# A lower bound for every wave function made of electron pairs in fixed orbitals: 6 electrons in 8 orbitals of Be₃ as a chain with spacing 2.10 Å and an angle of 65°

Be₃, as a chain with spacing 2.10 Å and an angle of 65°. It lies in the yz plane. We keep 6 electrons in 8 localized RHF/6-31G* orbitals, and freeze the other 6. Filled in the mean field: 1 = σ(Be1–Be2–Be3), 2 = sp(Be1) − py(Be2) − sp(Be3), 3 = σ′(Be1–Be2–Be3). Empty: 4 = px(Be1), 5 = px(Be3), 6 = sp(Be1) + py(Be2) − sp(Be3), 7 = sp(Be1) − s(Be2) + sp(Be3), 8 = σ*(Be1–Be2–Be3). Only h_pp and the Coulomb and exchange integrals are kept, as no others matter below.

H = Σ h_pq E_pq + ½ Σ (pq|rs) (E_pq E_rs − δ_qr E_ps), where E_pq = a†_p↑ a_q↑ + a†_p↓ a_q↓. It is defined by these rounded integrals, in units of 10 millihartree, with h_pq = h_qp and (pq|rs) = (qp|rs) = (rs|pq). Any others are zero.
h11 = −189, h22 = −151, h33 = −148, h44 = −136, h55 = −136, h66 = −131, h77 = −128, h88 = −122
(11|11) = 37, (11|22) = 29, (11|33) = 28, (11|44) = 28, (11|55) = 28, (11|66) = 29, (11|77) = 30, (11|88) = 29, (22|22) = 28, (22|33) = 24, (22|44) = 25, (22|55) = 25, (22|66) = 25, (22|77) = 28, (22|88) = 27, (33|33) = 27, (33|44) = 24, (33|55) = 24, (33|66) = 28, (33|77) = 25, (33|88) = 26, (44|44) = 38, (44|55) = 20, (44|66) = 27, (44|77) = 25, (44|88) = 24, (55|55) = 38, (55|66) = 27, (55|77) = 25, (55|88) = 24, (66|66) = 31, (66|77) = 26, (66|88) = 26, (77|77) = 29, (77|88) = 28, (88|88) = 30
(12|12) = 6, (13|13) = 5, (14|14) = 3, (15|15) = 3, (16|16) = 2, (17|17) = 3, (18|18) = 2, (23|23) = 2, (24|24) = 3, (25|25) = 3, (26|26) = 3, (27|27) = 5, (28|28) = 4, (34|34) = 1, (35|35) = 1, (36|36) = 6, (37|37) = 4, (38|38) = 2, (46|46) = 2, (47|47) = 1, (48|48) = 1, (56|56) = 2, (57|57) = 1, (58|58) = 1, (67|67) = 1, (68|68) = 5, (78|78) = 7

Proved bounds are rounded outwards, the gaps between them come from the printed numbers, and a number after “at most” is rounded up. Means, estimates and other approximate numbers below are rounded one at a time, so a list of them can miss its exact total in the last digit, and one that shows as zero may just be small.

Let E be the lowest energy of 6 electrons among states in which each of these orbitals is either empty or doubly occupied (seniority zero). They include perfect pairing, the antisymmetrized geminal power and pair coupled cluster in these orbitals, so a lower bound on E limits the expectation value of H in any of those wave functions.

## Pairs as hard-core bosons

Let b_p = a_p↓ a_p↑ and N_p = b_p†b_p, which is 0 or 1. The b of different orbitals commute, and b_p b_p† = 1 − N_p. On these states
H = Σ_p (2 h_pp + (pp|pp)) N_p + Σ_{p<q} (4 (pp|qq) − 2 K_pq) N_p N_q + Σ_{p<q} K_pq (b_p†b_q + b_q†b_p),
with K_pq = (pq|pq). Count departures from the mean-field state Φ by x_i = 1 − N_i for its filled orbitals and x_a = N_a for its empty ones. Then the first two sums are
D = −586 + 135 x1 + 78 x2 + 75 x3 + 60 x4 + 60 x5 + 75 x6 + 81 x7 + 98 x8 + 104 x1x2 + 102 x1x3 − 106 x1x4 − 106 x1x5 − 112 x1x6 − 114 x1x7 − 112 x1x8 + 92 x2x3 − 94 x2x4 − 94 x2x5 − 94 x2x6 − 102 x2x7 − 100 x2x8 − 94 x3x4 − 94 x3x5 − 100 x3x6 − 92 x3x7 − 100 x3x8 + 80 x4x5 + 104 x4x6 + 98 x4x7 + 94 x4x8 + 104 x5x6 + 98 x5x7 + 94 x5x8 + 102 x6x7 + 94 x6x8 + 98 x7x8

## A trial state

Moving a pair from i to a raises D by some Δ. If that were the only excitation, it would have the amplitude −t, with t = K/(Δ/2 + √(Δ²/4 + K²)), and would lower the energy by K t. These are the main ones. Of the 15 excitations with a nonzero K, we keep only the ten with the largest t.

| i → a | K | Δ | t | K t |
| --- | --- | --- | --- | --- |
| 1 → 4 | 3 | 89 | 0.034 | 0.10 |
| 1 → 5 | 3 | 89 | 0.034 | 0.10 |
| 1 → 7 | 3 | 102 | 0.029 | 0.09 |
| 2 → 4 | 3 | 44 | 0.068 | 0.20 |
| 2 → 5 | 3 | 44 | 0.068 | 0.20 |
| 2 → 6 | 3 | 59 | 0.051 | 0.15 |
| 2 → 7 | 5 | 57 | 0.087 | 0.44 |
| 2 → 8 | 4 | 76 | 0.052 | 0.21 |
| 3 → 6 | 6 | 50 | 0.118 | 0.71 |
| 3 → 7 | 4 | 64 | 0.062 | 0.25 |

Tuning the amplitudes numerically for the lowest energy gives
ψ = exp(−0.03 b4†b1 − 0.03 b5†b1 − 0.02 b7†b1 − 0.06 b4†b2 − 0.06 b5†b2 − 0.04 b6†b2 − 0.07 b7†b2 − 0.04 b8†b2 − 0.12 b6†b3 − 0.06 b7†b3) Φ.
Summing exactly over its 41 configurations gives ⟨x⟩ ≈ (0.002, 0.015, 0.018, 0.004, 0.004, 0.016, 0.009, 0.002). D has the mean −584.064 and the hops −4.096, both rounded up, so E ≤ −588.16.

## A nearly linear bound on D

The squares will need a positive multiple of each x, so first get rid of most of D's products. They are large, but they are nearly those of the square of the total charge. With y_i = −x_i and y_a = x_a, the sum Σ y is zero, so we may subtract (Σ λ_p y_p)(Σ y). That takes λ_p + λ_q from the coefficient of each y_p y_q, and λ_p from that of x_p, as x² = x. If every y_p y_q had the same coefficient, taking each λ to be half of it would remove them all. In general we tune the λ numerically for the best final bound, together with the bounds on the products that remain. That tuning allows the square of any combination of the b, or of the b†, and not only the simpler squares in the next section. Tuning the λ, with general squares and nothing rounded, reaches a lower bound of about −588.40 (computed, not proved). With
λ = (62, 44, 48, 46, 46, 50, 52, 48),
D = −586 + 73 x1 + 34 x2 + 27 x3 + 14 x4 + 14 x5 + 25 x6 + 29 x7 + 50 x8 − 2 x1x2 − 8 x1x3 + 2 x1x4 + 2 x1x5 − 2 x1x8 − 4 x2x4 − 4 x2x5 − 6 x2x7 − 8 x2x8 − 2 x3x6 + 8 x3x7 − 4 x3x8 − 12 x4x5 + 8 x4x6 + 8 x5x6 − 4 x6x8 − 2 x7x8
Keep each positive product k_ia x_i x_a whose filled and empty orbitals are joined by a hop, and drop the other positive products. Bound each negative one by its own x, using x_p (1 − x_q) ≥ 0:
−2 x1x2 ≥ −2 x1, −8 x1x3 ≥ −8 x1, −2 x1x8 ≥ −2 x8, −4 x2x4 ≥ −4 x4, −4 x2x5 ≥ −4 x5, −6 x2x7 ≥ −6 x7, −8 x2x8 ≥ −8 x8, −2 x3x6 ≥ −2 x6, −4 x3x8 ≥ −4 x8, −12 x4x5 ≥ −6 x4 − 6 x5, −4 x6x8 ≥ −4 x8, −2 x7x8 ≥ −2 x8
That leaves
D ≥ −586 + 63 x1 + 34 x2 + 27 x3 + 4 x4 + 4 x5 + 23 x6 + 23 x7 + 30 x8 + 2 x1x4 + 2 x1x5 + 8 x3x7

## Squares that vanish to first order

To first order in its amplitudes, a state like ψ is annihilated by B_i = b_i† + Σ_a t_ia b_a† and by B_a = b_a + Σ_i t_ia b_i. Subtract Σ z_p B_p†B_p from H. Subtract the square of b_i†b_a + t_ia too, with the weight k_ia, which uses up a kept product and costs k_ia t_ia². That removes the hop between i and a exactly if t_ia = K_ia/(z_i + z_a + k_ia). The squares of the B also contain z_p x_p + r_p (1 − x_p), where r_p = Σ_q z_q t_pq², which we round up, and the r are what lowers the bound. A hop c between two filled or two empty orbitals becomes a square when |c| (x_p + x_q) is added, so that is taken from the x too. The z should be as large as all this allows. Subtracting μ Σ y trades the filled orbitals' coefficients against the empty ones'. The numerically tuned value μ = −22 leaves room for
z = (31.3, 7.1, 1, 22.3, 22.3, 35.4, 35.6, 38.4)
B1 = b1† + (3/55.6) b4† + (3/55.6) b5† + (2/66.7) b6† + (3/66.9) b7† + (2/69.7) b8†
B2 = b2† + (3/29.4) b4† + (3/29.4) b5† + (3/42.5) b6† + (5/42.7) b7† + (4/45.5) b8†
B3 = b3† + (1/23.3) b4† + (1/23.3) b5† + (6/36.4) b6† + (4/44.6) b7† + (2/39.4) b8†
B4 = b4 + (3/55.6) b1 + (3/29.4) b2 + (1/23.3) b3
B5 = b5 + (3/55.6) b1 + (3/29.4) b2 + (1/23.3) b3
B6 = b6 + (2/66.7) b1 + (3/42.5) b2 + (6/36.4) b3
B7 = b7 + (3/66.9) b1 + (5/42.7) b2 + (4/44.6) b3
B8 = b8 + (2/69.7) b1 + (4/45.5) b2 + (2/39.4) b3

The squares' cross terms also change the hops between two filled or two empty orbitals, to c = K_pq − Σ_s z_s t_ps t_qs. The table below adds up their unrounded sizes for each orbital, and rounds up. The c are about
5.40 for 1–2, 4.52 for 1–3, 0.85 for 2–3, −0.17 for 4–5, 1.89 for 4–6, 0.84 for 4–7, 0.89 for 4–8, 1.89 for 5–6, 0.84 for 5–7, 0.89 for 5–8, 0.88 for 6–7, 4.92 for 6–8, 6.88 for 7–8

| orbital | coefficient of x, with μ | z | r | sizes of its leftover hops | what is left |
| --- | --- | --- | --- | --- | --- |
| 1 | 41 | 31.3 | 0.265 | 9.92 | 0.045 |
| 2 | 12 | 7.1 | 1.426 | 6.25 | 0.076 |
| 3 | 5 | 1 | 1.43 | 5.38 | 0.05 |
| 4 | 26 | 22.3 | 0.167 | 3.78 | 0.087 |
| 5 | 26 | 22.3 | 0.167 | 3.78 | 0.087 |
| 6 | 45 | 35.4 | 0.091 | 9.59 | 0.101 |
| 7 | 45 | 35.6 | 0.169 | 9.44 | 0.129 |
| 8 | 52 | 38.4 | 0.084 | 13.58 | 0.104 |

No leftover is negative. The terms k t² add up to at most 0.076. Hence E ≥ −586 − 0.265 − 1.426 − 1.43 − 0.167 − 0.167 − 0.091 − 0.169 − 0.084 − 0.076 = −589.875.

The lower bound is at most 1.72 below the upper bound. Evaluating each nonnegative part in ψ shows where that slack lies.

| part | slack |
| --- | --- |
| the squares for the filled orbitals | 0.19 |
| the squares for the empty orbitals | 0.69 |
| the squares for the leftover hops | 0.69 |
| the squares of the b_i†b_a + t | 0.01 |
| the products that were dropped or bounded | 0.13 |
| the leftover terms in x, and rounding | 0.01 |

## Putting the other hops to work

A hop K between two filled or two empty orbitals was paid for by the plain square of b_p + b_q or its adjoint, which doesn't vanish on ψ. Use the square of B_p + B_q instead. It pays for part of the main hops as well, and should win back up to about K Σ_s (t_ps + t_qs)².

| hop | K | estimated gain |
| --- | --- | --- |
| 1–2 | 6 | 0.59 |
| 1–3 | 5 | 0.41 |
| 2–3 | 2 | 0.32 |
| 4–6 | 2 | 0.16 |
| 4–7 | 1 | 0.08 |
| 4–8 | 1 | 0.05 |
| 5–6 | 2 | 0.16 |
| 5–7 | 1 | 0.08 |
| 5–8 | 1 | 0.05 |
| 6–7 | 1 | 0.11 |
| 6–8 | 5 | 0.38 |
| 7–8 | 7 | 0.47 |

Do this for 1–2, 1–3, 2–3, 4–6, 4–7, 4–8, 5–6, 5–7, 5–8, 6–7, 6–8 and 7–8. So subtract Σ Z_pq B_p†B_q, where the matrix Z has z on its diagonal and these K off it, and is positive definite. The amplitudes must now solve Σ_j Z_ij t_ja + Σ_b t_ib Z_ba + k_ia t_ia = K_ia, and r_p = Σ t_pq Z_qs t_sp. With μ = −12, take
z = (50.6, 21.8, 14.9, 15.4, 15.4, 34.6, 34.4, 41.5)
B1 = b1† + 0.0362 b4† + 0.0362 b5† + 0.0113 b6† + 0.0242 b7† + 0.0146 b8†
B2 = b2† + 0.0688 b4† + 0.0688 b5† + 0.0375 b6† + 0.0751 b7† + 0.0479 b8†
B3 = b3† + 0.0124 b4† + 0.0124 b5† + 0.1149 b6† + 0.0609 b7† + 0.0143 b8†
B4 = b4 + 0.0362 b1 + 0.0688 b2 + 0.0124 b3
B5 = b5 + 0.0362 b1 + 0.0688 b2 + 0.0124 b3
B6 = b6 + 0.0113 b1 + 0.0375 b2 + 0.1149 b3
B7 = b7 + 0.0242 b1 + 0.0751 b2 + 0.0609 b3
B8 = b8 + 0.0146 b1 + 0.0479 b2 + 0.0143 b3

The squares' cross terms also change the hops between two filled or two empty orbitals, to c = K_pq − Z_pq − Σ t_ps Z_su t_uq. The table below adds up their unrounded sizes for each orbital, and rounds up. The c are about
−0.23 for 1–2, −0.16 for 1–3, −0.48 for 2–3, −0.21 for 4–5, −0.15 for 4–6, −0.22 for 4–7, −0.12 for 4–8, −0.15 for 5–6, −0.22 for 5–7, −0.12 for 5–8, −0.23 for 6–7, −0.10 for 6–8, −0.14 for 7–8

| orbital | coefficient of x, with μ | z | r | sizes of its leftover hops | what is left |
| --- | --- | --- | --- | --- | --- |
| 1 | 51 | 50.6 | 0.09 | 0.4 | 0.09 |
| 2 | 22 | 21.8 | 0.613 | 0.71 | 0.103 |
| 3 | 15 | 14.9 | 0.656 | 0.65 | 0.106 |
| 4 | 16 | 15.4 | 0.21 | 0.71 | 0.1 |
| 5 | 16 | 15.4 | 0.21 | 0.71 | 0.1 |
| 6 | 35 | 34.6 | 0.27 | 0.63 | 0.04 |
| 7 | 35 | 34.4 | 0.263 | 0.81 | 0.053 |
| 8 | 42 | 41.5 | 0.078 | 0.49 | 0.088 |

No leftover is negative. Rounding the amplitudes leaves hops between filled and empty orbitals whose sizes add up to at most 0.024. The terms k t² add up to at most 0.035. Hence E ≥ −586 − 0.09 − 0.613 − 0.656 − 0.21 − 0.21 − 0.27 − 0.263 − 0.078 − 0.024 − 0.035 = −588.449.

The lower bound is at most 0.29 below the upper bound. Evaluating each nonnegative part in ψ shows where that slack lies.

| part | slack |
| --- | --- |
| the squares for the filled orbitals | 0.06 |
| the squares for the empty orbitals | 0.05 |
| the squares for the leftover hops | 0.02 |
| the squares of the b_i†b_a + t | 0.00 |
| the products that were dropped or bounded | 0.13 |
| the leftover terms in x, and rounding | 0.03 |

## Testing a natural-orbital functional

Piris's functional PNOF7 prescribes the means of x_p x_q and b_p†b_q directly, without a wave function. Pair the orbitals as 2–7 and 3–6, and let φ_p = √(⟨x_p⟩(1 − ⟨x_p⟩)). The two orbitals of a pair are excited together, with ⟨b_i†b_a⟩ = −φ_i. Orbitals of different pairs are excited independently, and yet have ⟨b_p†b_q⟩ = −φ_p φ_q. With ⟨x⟩ = 0.012 and 0.019 for the pairs, which is near its minimum, and 0 for any other orbital, its energy is about −587.39. That is above the proved bound, so this test doesn't rule these means out. We paired only orbitals whose t in the first table is over 0.05, and more pairs could lower that energy.

## Result

So, rounding outwards, −588.45 ≤ E ≤ −588.16 is proved for this Hamiltonian. The window is 0.29 wide (about 2.9 millihartree), against the 2.16 by which the upper bound lies below the mean-field determinant. Diagonalizing in floating point gives E ≈ −588.22, which isn't part of the proof.

# The same method for one Ge–C σ bond and three Ge–H σ bonds of methylgermane

Methylgermane (CH₆Ge, SMILES C[GeH3]). Bond lengths in Å: C–Ge 1.96; Ge–H6, Ge–H7, Ge–H8 1.49. We keep 8 electrons in 8 localized RHF/def2-SVP orbitals, and freeze the other 36. Filled in the mean field: 1 = σ(C–Ge), 2 = σ(Ge–H6), 3 = σ(Ge–H7), 4 = σ(Ge–H8). Empty: 5 = σ*(C–Ge), 6 = σ*(Ge–H6), 7 = σ*(Ge–H7), 8 = σ*(Ge–H8). Only h_pp and the Coulomb and exchange integrals are kept, as no others matter below.

H = Σ h_pq E_pq + ½ Σ (pq|rs) (E_pq E_rs − δ_qr E_ps), where E_pq = a†_p↑ a_q↑ + a†_p↓ a_q↓. It is defined by these rounded integrals, in units of 10 millihartree, with h_pq = h_qp and (pq|rs) = (qp|rs) = (rs|pq). Any others are zero.
h11 = −270, h22 = −269, h33 = −269, h44 = −269, h55 = −210, h66 = −212, h77 = −212, h88 = −212
(11|11) = 58, (11|22) = 26, (11|33) = 26, (11|44) = 26, (11|55) = 46, (11|66) = 29, (11|77) = 29, (11|88) = 29, (22|22) = 58, (22|33) = 27, (22|44) = 27, (22|55) = 28, (22|66) = 48, (22|77) = 29, (22|88) = 29, (33|33) = 58, (33|44) = 27, (33|55) = 28, (33|66) = 29, (33|77) = 48, (33|88) = 29, (44|44) = 58, (44|55) = 28, (44|66) = 29, (44|77) = 29, (44|88) = 48, (55|55) = 41, (55|66) = 30, (55|77) = 30, (55|88) = 30, (66|66) = 45, (66|77) = 30, (66|88) = 30, (77|77) = 45, (77|88) = 30, (88|88) = 45
(12|12) = 1, (13|13) = 1, (14|14) = 1, (15|15) = 10, (16|16) = 1, (17|17) = 1, (18|18) = 1, (23|23) = 1, (24|24) = 1, (25|25) = 2, (26|26) = 11, (27|27) = 2, (28|28) = 2, (34|34) = 1, (35|35) = 2, (36|36) = 2, (37|37) = 11, (38|38) = 2, (45|45) = 2, (46|46) = 2, (47|47) = 2, (48|48) = 11, (56|56) = 2, (57|57) = 2, (58|58) = 2, (67|67) = 2, (68|68) = 2, (78|78) = 2

Let E be the lowest energy of 8 electrons among states in which each of these orbitals is either empty or doubly occupied (seniority zero).

## Pairs as hard-core bosons

On these states
H = Σ_p (2 h_pp + (pp|pp)) N_p + Σ_{p<q} (4 (pp|qq) − 2 K_pq) N_p N_q + Σ_{p<q} K_pq (b_p†b_q + b_q†b_p),
with K_pq = (pq|pq). Count departures from the mean-field state Φ by x_i = 1 − N_i for its filled orbitals and x_a = N_a for its empty ones. Then the first two sums are
D = −1298 + 176 x1 + 166 x2 + 166 x3 + 166 x4 + 109 x5 + 129 x6 + 129 x7 + 129 x8 + 102 x1x2 + 102 x1x3 + 102 x1x4 − 164 x1x5 − 114 x1x6 − 114 x1x7 − 114 x1x8 + 106 x2x3 + 106 x2x4 − 108 x2x5 − 170 x2x6 − 112 x2x7 − 112 x2x8 + 106 x3x4 − 108 x3x5 − 112 x3x6 − 170 x3x7 − 112 x3x8 − 108 x4x5 − 112 x4x6 − 112 x4x7 − 170 x4x8 + 116 x5x6 + 116 x5x7 + 116 x5x8 + 116 x6x7 + 116 x6x8 + 116 x7x8

## A trial state

Of the 16 excitations with a nonzero K, we keep only the ten with the largest t.

| i → a | K | Δ | t | K t |
| --- | --- | --- | --- | --- |
| 1 → 5 | 10 | 121 | 0.082 | 0.82 |
| 2 → 5 | 2 | 167 | 0.012 | 0.02 |
| 2 → 6 | 11 | 125 | 0.087 | 0.96 |
| 2 → 7 | 2 | 183 | 0.011 | 0.02 |
| 2 → 8 | 2 | 183 | 0.011 | 0.02 |
| 3 → 5 | 2 | 167 | 0.012 | 0.02 |
| 3 → 6 | 2 | 183 | 0.011 | 0.02 |
| 3 → 7 | 11 | 125 | 0.087 | 0.96 |
| 4 → 5 | 2 | 167 | 0.012 | 0.02 |
| 4 → 8 | 11 | 125 | 0.087 | 0.96 |

Tuning the amplitudes numerically for the lowest energy gives
ψ = exp(−0.08 b5†b1 − 0.01 b5†b2 − 0.09 b6†b2 − 0.01 b7†b2 − 0.01 b8†b2 − 0.01 b5†b3 − 0.01 b6†b3 − 0.09 b7†b3 − 0.01 b5†b4 − 0.09 b8†b4) Φ.
Summing exactly over its 45 configurations gives ⟨x⟩ ≈ (0.006, 0.008, 0.008, 0.008, 0.007, 0.008, 0.008, 0.008). D has the mean −1294.115 and the hops −7.685, both rounded up, so E ≤ −1301.80.

## A nearly linear bound on D

With y_i = −x_i and y_a = x_a, the sum Σ y is zero, so we may subtract (Σ λ_p y_p)(Σ y). Tuning the λ, with general squares and nothing rounded, reaches a lower bound of about −1302.12 (computed, not proved). With
λ = (55, 53, 53, 53, 57, 59, 59, 59),
D = −1298 + 121 x1 + 113 x2 + 113 x3 + 113 x4 + 52 x5 + 70 x6 + 70 x7 + 70 x8 − 6 x1x2 − 6 x1x3 − 6 x1x4 − 52 x1x5 + 2 x2x5 − 58 x2x6 + 2 x3x5 − 58 x3x7 + 2 x4x5 − 58 x4x8 − 2 x6x7 − 2 x6x8 − 2 x7x8
Keep each positive product k_ia x_i x_a whose filled and empty orbitals are joined by a hop, and drop the other positive products. Bound each negative one by its own x, using x_p (1 − x_q) ≥ 0:
−6 x1x2 ≥ −4 x1 − 2 x2, −6 x1x3 ≥ −4 x1 − 2 x3, −6 x1x4 ≥ −4 x1 − 2 x4, −52 x1x5 ≥ −35 x1 − 17 x5, −58 x2x6 ≥ −25 x2 − 33 x6, −58 x3x7 ≥ −25 x3 − 33 x7, −58 x4x8 ≥ −25 x4 − 33 x8, −2 x6x7 ≥ −2 x7, −2 x6x8 ≥ −2 x8, −2 x7x8 ≥ −2 x7
That leaves
D ≥ −1298 + 74 x1 + 86 x2 + 86 x3 + 86 x4 + 35 x5 + 37 x6 + 33 x7 + 35 x8 + 2 x2x5 + 2 x3x5 + 2 x4x5

## Squares that vanish to first order

Subtract Σ z_p B_p†B_p from H. Subtract the square of b_i†b_a + t_ia too, with the weight k_ia, which uses up a kept product and costs k_ia t_ia². That removes the hop between i and a exactly if t_ia = K_ia/(z_i + z_a + k_ia). The numerically tuned value μ = −22 leaves room for
z = (49.9, 62, 62, 62, 52, 54.2, 50.2, 52.2)
B1 = b1† + (10/101.9) b5† + (1/104.1) b6† + (1/100.1) b7† + (1/102.1) b8†
B2 = b2† + (2/116) b5† + (11/116.2) b6† + (2/112.2) b7† + (2/114.2) b8†
B3 = b3† + (2/116) b5† + (2/116.2) b6† + (11/112.2) b7† + (2/114.2) b8†
B4 = b4† + (2/116) b5† + (2/116.2) b6† + (2/112.2) b7† + (11/114.2) b8†
B5 = b5 + (10/101.9) b1 + (2/116) b2 + (2/116) b3 + (2/116) b4
B6 = b6 + (1/104.1) b1 + (11/116.2) b2 + (2/116.2) b3 + (2/116.2) b4
B7 = b7 + (1/100.1) b1 + (2/112.2) b2 + (11/112.2) b3 + (2/112.2) b4
B8 = b8 + (1/102.1) b1 + (2/114.2) b2 + (2/114.2) b3 + (11/114.2) b4

The squares' cross terms also change the hops between two filled or two empty orbitals, to c = K_pq − Σ_s z_s t_ps t_qs. The table below adds up their unrounded sizes for each orbital, and rounds up. The c are about
0.84 for 1–2, 0.84 for 1–3, 0.84 for 1–4, 0.79 for 2–3, 0.79 for 2–4, 0.79 for 3–4, 1.81 for 5–6, 1.81 for 5–7, 1.81 for 5–8, 1.77 for 6–7, 1.77 for 6–8, 1.76 for 7–8

| orbital | coefficient of x, with μ | z | r | sizes of its leftover hops | what is left |
| --- | --- | --- | --- | --- | --- |
| 1 | 52 | 49.9 | 0.516 | 2.54 | 0.076 |
| 2 | 64 | 62 | 0.534 | 2.43 | 0.104 |
| 3 | 64 | 62 | 0.531 | 2.44 | 0.091 |
| 4 | 64 | 62 | 0.532 | 2.43 | 0.102 |
| 5 | 57 | 52 | 0.536 | 5.44 | 0.096 |
| 6 | 59 | 54.2 | 0.597 | 5.36 | 0.037 |
| 7 | 55 | 50.2 | 0.641 | 5.34 | 0.101 |
| 8 | 57 | 52.2 | 0.619 | 5.35 | 0.069 |

No leftover is negative. The terms k t² add up to at most 0.002. Hence E ≥ −1298 − 0.516 − 0.534 − 0.531 − 0.532 − 0.536 − 0.597 − 0.641 − 0.619 − 0.002 = −1302.508.

The lower bound is at most 0.71 below the upper bound.

| part | slack |
| --- | --- |
| the squares for the filled orbitals | 0.12 |
| the squares for the empty orbitals | 0.10 |
| the squares for the leftover hops | 0.27 |
| the squares of the b_i†b_a + t | 0.00 |
| the products that were dropped or bounded | 0.20 |
| the leftover terms in x, and rounding | 0.01 |
| rounding of the total and of the rows above | 0.01 |

## Putting the other hops to work

A hop K between two filled or two empty orbitals was paid for by the plain square of b_p + b_q or its adjoint, which doesn't vanish on ψ. Use the square of B_p + B_q instead.

| hop | K | estimated gain |
| --- | --- | --- |
| 1–2 | 1 | 0.03 |
| 1–3 | 1 | 0.03 |
| 1–4 | 1 | 0.03 |
| 2–3 | 1 | 0.03 |
| 2–4 | 1 | 0.03 |
| 3–4 | 1 | 0.03 |
| 5–6 | 2 | 0.05 |
| 5–7 | 2 | 0.05 |
| 5–8 | 2 | 0.05 |
| 6–7 | 2 | 0.06 |
| 6–8 | 2 | 0.05 |
| 7–8 | 2 | 0.06 |

Do this for 1–2, 1–3, 1–4, 2–3, 2–4, 3–4, 5–6, 5–7, 5–8, 6–7, 6–8 and 7–8. So subtract Σ Z_pq B_p†B_q, where the matrix Z has z on its diagonal and these K off it, and is positive definite. The amplitudes must now solve Σ_j Z_ij t_ja + Σ_b t_ib Z_ba + k_ia t_ia = K_ia, and r_p = Σ t_pq Z_qs t_sp. With μ = −20, take
z = (54, 65.9, 65.9, 65.9, 55, 56.9, 53, 55)
B1 = b1† + 0.091 b5† + 0.0061 b6† + 0.0063 b7† + 0.0062 b8†
B2 = b2† + 0.0134 b5† + 0.0886 b6† + 0.0139 b7† + 0.0137 b8†
B3 = b3† + 0.0134 b5† + 0.0135 b6† + 0.0915 b7† + 0.0137 b8†
B4 = b4† + 0.0134 b5† + 0.0135 b6† + 0.0139 b7† + 0.09 b8†
B5 = b5 + 0.091 b1 + 0.0134 b2 + 0.0134 b3 + 0.0134 b4
B6 = b6 + 0.0061 b1 + 0.0886 b2 + 0.0135 b3 + 0.0135 b4
B7 = b7 + 0.0063 b1 + 0.0139 b2 + 0.0915 b3 + 0.0139 b4
B8 = b8 + 0.0062 b1 + 0.0137 b2 + 0.0137 b3 + 0.09 b4

The squares' cross terms also change the hops between two filled or two empty orbitals, to c = K_pq − Z_pq − Σ t_ps Z_su t_uq. The table below adds up their unrounded sizes for each orbital, and rounds up. The c are about
−0.13 for 1–2, −0.13 for 1–3, −0.13 for 1–4, −0.18 for 2–3, −0.18 for 2–4, −0.18 for 3–4, −0.15 for 5–6, −0.15 for 5–7, −0.15 for 5–8, −0.19 for 6–7, −0.19 for 6–8, −0.19 for 7–8

| orbital | coefficient of x, with μ | z | r | sizes of its leftover hops | what is left |
| --- | --- | --- | --- | --- | --- |
| 1 | 54 | 54 | 0.47 | 0.4 | 0.07 |
| 2 | 66 | 65.9 | 0.494 | 0.51 | 0.084 |
| 3 | 66 | 65.9 | 0.492 | 0.51 | 0.082 |
| 4 | 66 | 65.9 | 0.493 | 0.51 | 0.083 |
| 5 | 55 | 55 | 0.492 | 0.45 | 0.042 |
| 6 | 57 | 56.9 | 0.55 | 0.53 | 0.12 |
| 7 | 53 | 53 | 0.587 | 0.54 | 0.047 |
| 8 | 55 | 55 | 0.568 | 0.53 | 0.038 |

No leftover is negative. Rounding the amplitudes leaves hops between filled and empty orbitals whose sizes add up to at most 0.039. The terms k t² add up to at most 0.002. Hence E ≥ −1298 − 0.47 − 0.494 − 0.492 − 0.493 − 0.492 − 0.55 − 0.587 − 0.568 − 0.039 − 0.002 = −1302.187.

The lower bound is at most 0.39 below the upper bound.

| part | slack |
| --- | --- |
| the squares for the filled orbitals | 0.06 |
| the squares for the empty orbitals | 0.05 |
| the squares for the leftover hops | 0.03 |
| the squares of the b_i†b_a + t | 0.00 |
| the products that were dropped or bounded | 0.20 |
| the leftover terms in x, and rounding | 0.05 |

## Testing a natural-orbital functional

Piris's functional PNOF7 prescribes the means of x_p x_q and b_p†b_q directly, without a wave function. Pair the orbitals as 1–5, 2–6, 3–7 and 4–8, and let φ_p = √(⟨x_p⟩(1 − ⟨x_p⟩)). With ⟨x⟩ = 0.009, 0.01, 0.01 and 0.01 for the pairs, which is near its minimum, and 0 for any other orbital, its energy is about −1302.37. That is below the bound, so no paired state has these means, and some part of the proof must be negative for them.

| part | value for PNOF7 |
| --- | --- |
| the squares for the filled orbitals | −0.20 |
| the squares for the empty orbitals | −0.34 |
| the squares for the leftover hops | 0.08 |
| the squares of the b_i†b_a + t | 0.00 |
| the products that were dropped or bounded | 0.23 |
| the leftover terms in x, and rounding | 0.05 |

## Result

So, rounding outwards, −1302.19 ≤ E ≤ −1301.80 is proved for this Hamiltonian. The window is 0.39 wide (about 3.9 millihartree), against the 3.8 by which the upper bound lies below the mean-field determinant. Diagonalizing in floating point gives E ≈ −1301.86, which isn't part of the proof.